A moment hierarchy for spins 1 on a pentakis dodecahedron

All 32 sites have spin s = 1. H = Σ J Sᵢ·Sⱼ over 90 bonds:
J = 1 on the path 1–2–…–32, 1–4, 1–5, 1–16, 1–17, 2–4, 2–10, 2–15, 2–16, 3–7, 3–9, 3–10, 4–6, 4–7, 5–17, 5–18, 5–19, 6–19, 6–20, 7–9, 7–20, 8–12, 8–20, 8–22, 9–11, 9–12, 10–14, 10–15, 11–13, 11–14, 12–22, 12–23, 13–23, 13–31, 13–32, 14–29, 14–31, 15–29, 16–28, 16–29, 17–27, 17–28, 18–25, 18–27, 19–21, 19–25, 20–22, 21–24, 21–25, 22–24, 23–32, 24–26, 24–32, 25–27, 26–30, 26–32, 27–30, 28–30, 29–31, 30–32
It has 1.9×10¹⁵ states and 120 site symmetries. Enclose its ground-state energy E₀.

Bounds are rounded outwards (lower ones down, upper ones up). Gaps and percentages come from the printed bounds.

Luttinger–Tisza. As a matrix, J + diag(μ) ⪰ 0 for μ = 2.77 on {1,3,6,8,11,15,18,21,23,26,28,31} and 2.43 on {2,4,5,7,9,10,12,13,14,16,17,19,20,22,24,25,27,29,30,32}. Then H + ½Σ μSᵢ² is a sum of squares, and E₀ ≥ −½Σ μ s(s+1) = −½(12×2.77×2 + 20×2.43×2) ≥ −81.840. With s² instead, unentangled states have ⟨H⟩ ≥ −40.920.

Or split H into solvable pieces and their symmetry images, and add up the minima. S(A) sums the spins on the sites A:
  0.25 S(1,2,4)² ≥ 0 [60 images]
Pairs in several pieces get their full J: 2×0.5 = 1 on 1–2, 2–4 (and pairs equivalent by symmetry). Subtract the squares' s(s+1) terms, 45×2 = 90. So E₀ ≥ −90.

Singlets on 1–2, 3–9, 4–7, 5–19, 6–20, 8–22, 10–15, 11–13, 12–23, 14–29, 16–28, 17–27, 18–25, 21–24, 26–30, 31–32 give E₀ ≤ −16×2 = −32.

Matrix-product states of spin 0 keeping 10, 30, 100 and 300 multiplets (140 s) certify E₀ ≤ −48.056, −49.993, −51.348 and −52.019. From below, minimize ⟨H⟩ over moments that obey ⟨O†O⟩ ≥ 0 for O in a growing span of operators, and two commutator conditions that any ground state meets. Quadratics are Sᵢ·Sⱼ, Sᵢ×Sⱼ and the symmetric traceless tensors SᵢᵃSⱼᵇ (also with i = j). Gaps are relative to the best trial energy, −52.019:
  the identity and the 32 spins, which is Luttinger–Tisza with the best μ (12 moments, <0.1 s): E₀ ≥ −81.709, gap 57%
  + quadratics on the 90 bonds (178 moments, 0.3 s): E₀ ≥ −58.298, gap 12%
  + quadratics on 240 pairs within distance 2 (727 moments, 2 s): E₀ ≥ −57.042, gap 9.7%
  + quadratics on all 496 pairs (1221 moments, 17 s): E₀ ≥ −56.600, gap 8.8%
  + ⟨[H, Sᵢ·Sⱼ×Sₖ]⟩ = 0 (1221 moments, 14 s): E₀ ≥ −56.592, gap 8.8%
  + ⟨[O†, [H, O]]⟩ ≥ 0 (1221 moments, 31 s): E₀ ≥ −56.400, gap 8.4%
So −1.7625 ≤ E₀/32 ≤ −1.6255. Entanglement gains at least −40.92 + 52.019 = 11.099, and the enclosure's width, 4.381, is 39% of that.

The quadratics gain 25.109 in reaching −56.600. That bound falls to −60.597 (16% of the gain lost) without Sᵢ·Sⱼ, falls to −70.702 (56% of the gain lost) without Sᵢ×Sⱼ and barely changes without the tensors.

Uncertified mean ⟨Sᵢ·Sⱼ⟩ in the last relaxation (trial state in brackets), for 396 of the 496 pairs:
  distance 1: −0.724 (−0.736) on 60 pairs like 1–2, −0.431 (−0.263) on 30 pairs like 2–4
  distance 2: 0.711 (0.731) on 30 pairs like 1–3, −0.185 (−0.301) on 60 pairs like 1–7, 0.462 (0.420) on 60 pairs like 2–5
  distance 3: 0.603 (0.620) on 30 pairs like 1–8, −0.522 (−0.488) on 60 pairs like 1–9
  distance 4: −0.265 (−0.334) on 60 pairs like 1–12
  distance 5: 0.451 (0.537) on 6 pairs like 1–23
The pieces' gap of 73% arises as the trial state's unrounded correlations give 0.25 S(1,2,4)² ≈ 0.63 against 0.

With ⟨H⟩ at most the trial energy, quadratics and commutators certify that in any ground state ⟨Sᵢ·Sⱼ⟩, averaged over the 30 pairs like 2–4, is in [−0.883, 0.168], which leaves its sign open. Likewise S(S+1) ≤ 40.1, so the total spin is at most 5.